Mean-field theory and entanglement in the XY model on a triangle with a tail

Each site has a spin ½ with Pauli matrices X, Y, Z, and a string is a product of these. Is the lowest energy of a product of single-site states also a lower bound on the lowest eigenvalue E₀?
  (a) H = −3X₁X₂ − 3X₁X₃ − X₂X₃ − X₃X₄ − Y₁Y₂ − 4Y₁Y₃ − 4Y₂Y₃ − 4Y₃Y₄
  (b) H = −2X₁X₂ − 3X₁X₃ + X₂X₃ + X₃X₄ + 3Y₁Y₂ + 3Y₁Y₃ − 2Y₂Y₃ + 2Y₃Y₄

Bounds are rounded outwards (lower ones down, upper ones up). Percentages come from the rounded numbers as printed.

(a) Such a product, with Bloch vectors (xᵢ, yᵢ, zᵢ), has the energy E = −3x₁x₂ − 3x₁x₃ − x₂x₃ − x₃x₄ − y₁y₂ − 4y₁y₃ − 4y₂y₃ − 4y₃y₄. Each vector has length at most 1, so with one Lagrange multiplier for each site,
  L = 5(x₁² + y₁²) + 5(x₂² + y₂²) + 12(x₃² + y₃²) + 4(x₄² + y₄²) ≤ 26,
and completing the squares gives
  2E + L = 4(−y₃ + y₄)² + (1/4)(−x₃ + 4x₄)² + 2(−y₁ − y₂ + 2y₃)² + 3(y₁ − y₂)² + (1/5)(5x₁ − 3x₂ − 3x₃)² + (1/20)(8x₂ − 7x₃)² + (15/2)x₃².
So every product of single-site states, and every mixture of them, has E ≥ −13.

Now allow entanglement, and start from the state with X₁X₂ = Y₁Y₂ = X₃X₄ = Y₃Y₄ = 1. With c = cos θ and s = sin θ, U = exp(iθG/2) has U†PU = cP + i·sPG if P anticommutes with G. Apply U in turn for
  G = X₁Z₂Y₃, c₁ = 3/5, s₁ = −4/5
  G = Z₁Y₂X₃, c₂ = 12/13, s₂ = 5/13
  G = Y₂Z₃X₄, c₃ = 40/41, s₃ = −9/41
Only products of the fixed strings have nonzero means in the starting state, so ⟨X₁X₂⟩ = ⟨X₃X₄⟩ = c₁c₃ − s₁c₂s₃ = 1128/2665, ⟨X₁X₃⟩ = s₂c₃ = 200/533, ⟨X₂X₃⟩ = c₁s₂ = 3/13, ⟨Y₁Y₂⟩ = ⟨Y₃Y₄⟩ = c₂ = 12/13, ⟨Y₁Y₃⟩ = −s₁c₃ − c₁c₂s₃ = 2404/2665, ⟨Y₂Y₃⟩ = −s₁c₂c₃ − c₁s₃ = 2271/2665. This gives ⟨H⟩ = −3·(1128/2665) − 3·(200/533) − 3/13 − 1128/2665 − 12/13 − 4·(2404/2665) − 4·(2271/2665) − 4·(12/13) ≤ −14.6818. That is 13% deeper than the bound on products. So mean-field theory gives no lower bound, and every ground state is entangled.

On any set of mutually anticommuting strings P, Σ⟨P⟩² ≤ 1, because the operator Σ⟨P⟩P has the mean Σ⟨P⟩² and squares to that same number. These inequalities can be added with weights. The weighted sets
  2 × {X₁X₃, Y₁Y₂}
  5 × {X₁X₂, Y₁Y₃}
  3 × {X₂X₃, Y₁Y₃}
  5 × {X₁X₂, Y₂Y₃}
  3 × {X₃X₄, Y₂Y₃}
  8 × {X₁X₃, Y₃Y₄}
add up to 10⟨X₁X₂⟩² + 10⟨X₁X₃⟩² + 3⟨X₂X₃⟩² + 3⟨X₃X₄⟩² + 2⟨Y₁Y₂⟩² + 8⟨Y₁Y₃⟩² + 8⟨Y₂Y₃⟩² + 8⟨Y₃Y₄⟩² ≤ 26. By Cauchy–Schwarz, with each squared coupling divided by its coefficient in that sum,
  ⟨H⟩² ≤ 26·(9/10 + 9/10 + 1/3 + 1/3 + 1/2 + 16/8 + 16/8 + 16/8) = 3497/15,
so all states have ⟨H⟩ ≥ −15.2688.

Hence −15.2688 ≤ E₀ ≤ −14.6818, a gap of 4.0% of the trial energy's depth below the spectrum's mean (at 0). Numerically (uncertified) E₀ ≈ −14.7345, so the lower bound has 91% of the slack.

(b) Here E = −2x₁x₂ − 3x₁x₃ + x₂x₃ + x₃x₄ + 3y₁y₂ + 3y₁y₃ − 2y₂y₃ + 2y₃y₄. With
  L = 6(x₁² + y₁²) + 5(x₂² + y₂²) + 7(x₃² + y₃²) + 2(x₄² + y₄²) ≤ 20,
we have
  2E + L = 2(y₃ + y₄)² + (1/2)(x₃ + 2x₄)² + (3/2)(2y₁ + y₂ + y₃)² + (7/2)(y₂ − y₃)² + (1/5)(−2x₁ + 5x₂ + x₃)² + (13/10)(2x₁ − x₃)² + 5x₃².
So every product of single-site states has E ≥ −10.

Now allow entanglement, and take these blocks side by side (unnormalized, with Z = 1 on ↑):
  4|↑↑↑⟩ + 3i|↑↑↓⟩ + 3i|↑↓↑⟩ − 2|↑↓↓⟩ − 2i|↓↑↑⟩ + 3|↓↑↓⟩ + 3|↓↓↑⟩ + 4i|↓↓↓⟩ on sites 1, 2 and 3, with ⟨X₃⟩ = 0, ⟨Y₃⟩ = 18/19, ⟨X₁X₂⟩ = ⟨X₁X₃⟩ = 6/19, ⟨Y₁Y₂⟩ = ⟨Y₁Y₃⟩ = −18/19, ⟨X₂X₃⟩ = 1/19, ⟨Y₂Y₃⟩ = 17/19
  |↑⟩ − i|↓⟩ on site 4, with ⟨X₄⟩ = 0, ⟨Y₄⟩ = −1
A term's mean is the product of its parts' means in the blocks. This gives ⟨H⟩ = −2·(6/19) − 3·(6/19) + 1/19 + 3·(−18/19) + 3·(−18/19) − 2·(17/19) + 2·(18/19)·(−1) = −207/19 ≤ −10.8947. That is 8.9% deeper than the bound on products, so the ground state is entangled.

The weighted sets
  3 × {X₁X₃, Y₁Y₂}
  1 × {X₂X₃, Y₁Y₂}
  3 × {X₁X₂, Y₁Y₃}
  1 × {X₂X₃, Y₁Y₃}
  1 × {X₁X₂, Y₂Y₃}
  2 × {X₃X₄, Y₂Y₃}
  3 × {X₁X₃, Y₃Y₄}
add up to 4⟨X₁X₂⟩² + 6⟨X₁X₃⟩² + 2⟨X₂X₃⟩² + 2⟨X₃X₄⟩² + 4⟨Y₁Y₂⟩² + 4⟨Y₁Y₃⟩² + 3⟨Y₂Y₃⟩² + 3⟨Y₃Y₄⟩² ≤ 14. By Cauchy–Schwarz,
  ⟨H⟩² ≤ 14·(4/4 + 9/6 + 1/2 + 1/2 + 9/4 + 9/4 + 4/3 + 4/3) = 448/3,
so all states have ⟨H⟩ ≥ −8√21/3 ≥ −12.2203.

Hence −12.2203 ≤ E₀ ≤ −10.8947, a gap of 12% of the trial energy's depth below the spectrum's mean (at 0). Numerically E₀ ≈ −11.2938, so the lower bound has 70% of the slack.